A one-dimensional cluster A₂BC with contact forces

The real line holds two bosons A of mass 2, one particle B of mass 3 and one particle C of mass 1. H = Σpᵢ²/2mᵢ + Σgᵢⱼδ(xᵢ − xⱼ) over six pairs (ħ = 1), where g(AA) = −2, g(AB) = −1, g(AC) = −3 and g(BC) = −1. Is A₂BC stable, and where is the bottom E of its spectrum?

Decimal bounds, including those on the margin of stability, are rounded outwards (lower ones down, upper ones up). Percentages come from the printed bounds.

A pair of reduced mass μ has the cusp exp(−κ|x|), with κ = −μg: κ(AA) = 2 × 1 = 2, κ(AB) = 1 × 6/5 = 6/5, κ(AC) = 3 × 2/3 = 2 and κ(BC) = 1 × 3/4 = 3/4. So A₂ is bound at −½ × 2 × 2 = −2, AB is bound at −½ × 6/5 × 1 = −3/5, AC is bound at −½ × 2 × 3 = −3 and BC is bound at −½ × 3/4 × 1 = −3/8.

Hall–Post: the internal kinetic energy is the sum of the pairs' relative ones with weights (mᵢ + mⱼ)/8, and each weight divides that pair's energy. That gives E ≥ −2/(1/2) − 2 × (3/5)/(5/8) − 2 × 3/(3/8) − (3/8)/(1/2) = −2267/100 = −22.6700.

Barta: E is at least the least Hψ/ψ of any positive ψ. The product ψ of the six cusps cancels every δ, and decays in each gap at the rate a = Σκ of the pairs spanning it. With vᵢ = −∂ᵢ ln ψ/mᵢ, the six orderings up to reflection have
ordering | a | v | Hψ/ψ = −Σ½mv² | probability, rounded to sum to 1
AABC | 26/5, 32/5, 19/4 | −13/5, −3/5, 11/20, 19/4 | −169/25 − 9/25 − 363/800 − 361/32 = −3771/200 | 0.1256
AACB | 26/5, 32/5, 63/20 | −13/5, −3/5, 13/4, 21/20 | −169/25 − 9/25 − 169/32 − 1323/800 = −2811/200 | 0.1893
ABAC | 26/5, 119/20, 19/4 | −13/5, −1/4, 3/5, 19/4 | −169/25 − 3/32 − 9/25 − 361/32 = −3699/200 | 0.1350
ABCA | 26/5, 119/20, 26/5 | −13/5, −1/4, 3/4, 13/5 | −169/25 − 3/32 − 9/32 − 169/25 = −2779/200 | 0.1234
ACAB | 26/5, 119/20, 63/20 | −13/5, −3/4, 7/5, 21/20 | −169/25 − 9/32 − 49/25 − 1323/800 = −2131/200 | 0.2037
BAAC | 63/20, 119/20, 19/4 | −21/20, −7/5, 3/5, 19/4 | −1323/800 − 49/25 − 9/25 − 361/32 = −3051/200 | 0.2230
The least value, in AABC, proves E ≥ −3771/200 = −18.8550. The probabilities go as 1/Πa, and averaging with their unrounded values gives E ≤ −14.8127.

The v need not be a gradient. Squaring ∂ᵢ + mᵢvᵢ proves E ≥ −max Σ½mv² whenever the separation speeds of two neighbours, before and after their exchange, add up to at least −2g: 4 for AA, 2 for AB, 6 for AC and 2 for BC. The optimum rounds to this, with v reversed and negated in mirror images.
ordering | v | Σ½mv²
AABC | −2.46, −0.46, 0.6, 4.06 | 15.045
AACB | −2.75, −0.75, 2.85, 1.39 | 15.0844
ABAC | −2.29, −0.32, 0.62, 4.32 | 15.1133
ABCA | −2.52, −0.43, 0.57, 2.87 | 15.0271
ACAB | −3.09, −0.92, 1.48, 1.39 | 15.05985
BAAC | −1.25, −1.22, 0.78, 4.61 | 15.0666
In BAAC, for instance, BA has 0.03 + 1.97 = 2 with ABAC, AA has 2 × 2 = 4 and AC has 3.83 + 2.17 = 6 with BACA. Hence E ≥ −15.1133.

For an upper bound, let the rate in a gap depend freely on the two groups that it separates: a = 5.3 for A–ABC, 3.7 for B–A₂C, 4.5 for C–A₂B, 6.5 for A₂–BC and 6.2 for AB–AC.
ordering | probability, rounded to sum to 1 | v | Σ½mv² | contacts Σga
AABC | 0.1443 | −2.65, −0.6, 2/3, 4.5 | 18.17 | −10.6 − 6.5 − 4.5 = −21.6
AACB | 0.1755 | −2.65, −0.6, 2.8, 37/30 | 13.58 | −10.6 − 19.5 − 3.7 = −33.8
ABAC | 0.1512 | −2.65, −0.3, 0.85, 4.5 | 18.01 | −5.3 − 6.2 − 13.5 = −25
ABCA | 0.1284 | −2.65, −0.3, 0.9, 2.65 | 14.59 | −5.3 − 6.2 − 15.9 = −27.4
ACAB | 0.1839 | −2.65, −0.9, 1.25, 37/30 | 11.27 | −15.9 − 18.6 − 3.7 = −38.2
BAAC | 0.2167 | −37/30, −1.25, 0.85, 4.5 | 14.69 | −3.7 − 12.4 − 13.5 = −29.6
The unrounded entries give E ≤ −14.9284, and sums of 3, 8 and 24 such functions, with identical particles told apart and then symmetrized, give −14.9488, −14.9753 and −14.9839 (1.2 s).

Against E ≤ −14.9839, relative gaps are 51% for Hall–Post, 26% for Barta and 0.56% for the unrounded v, whose bound is −15.0678 (20 ms). Uncertified, the optimum's multipliers (and the trial state) give probability 0.212 (0.213) to BAAC, 0.158 (0.175) to ACAB and 0.161 (0.168) to AACB, the trial state's three likeliest orderings, while ⟨δ⟩ is 3.01 (3.04) for AA, 2.42 (2.44) for AB, 2.85 (2.82) for AC and 2.16 (2.10) for BC.

The same bound on the fragments gives thresholds of at least −10.7621 for B + A₂C, at least −4.8820 for A + ABC, at least −4.1055 for C + A₂B, −18/5 for AB + AC and −19/8 for A₂ + BC. So A₂BC is stable, by at least 4.2218, or about 28% of |E|.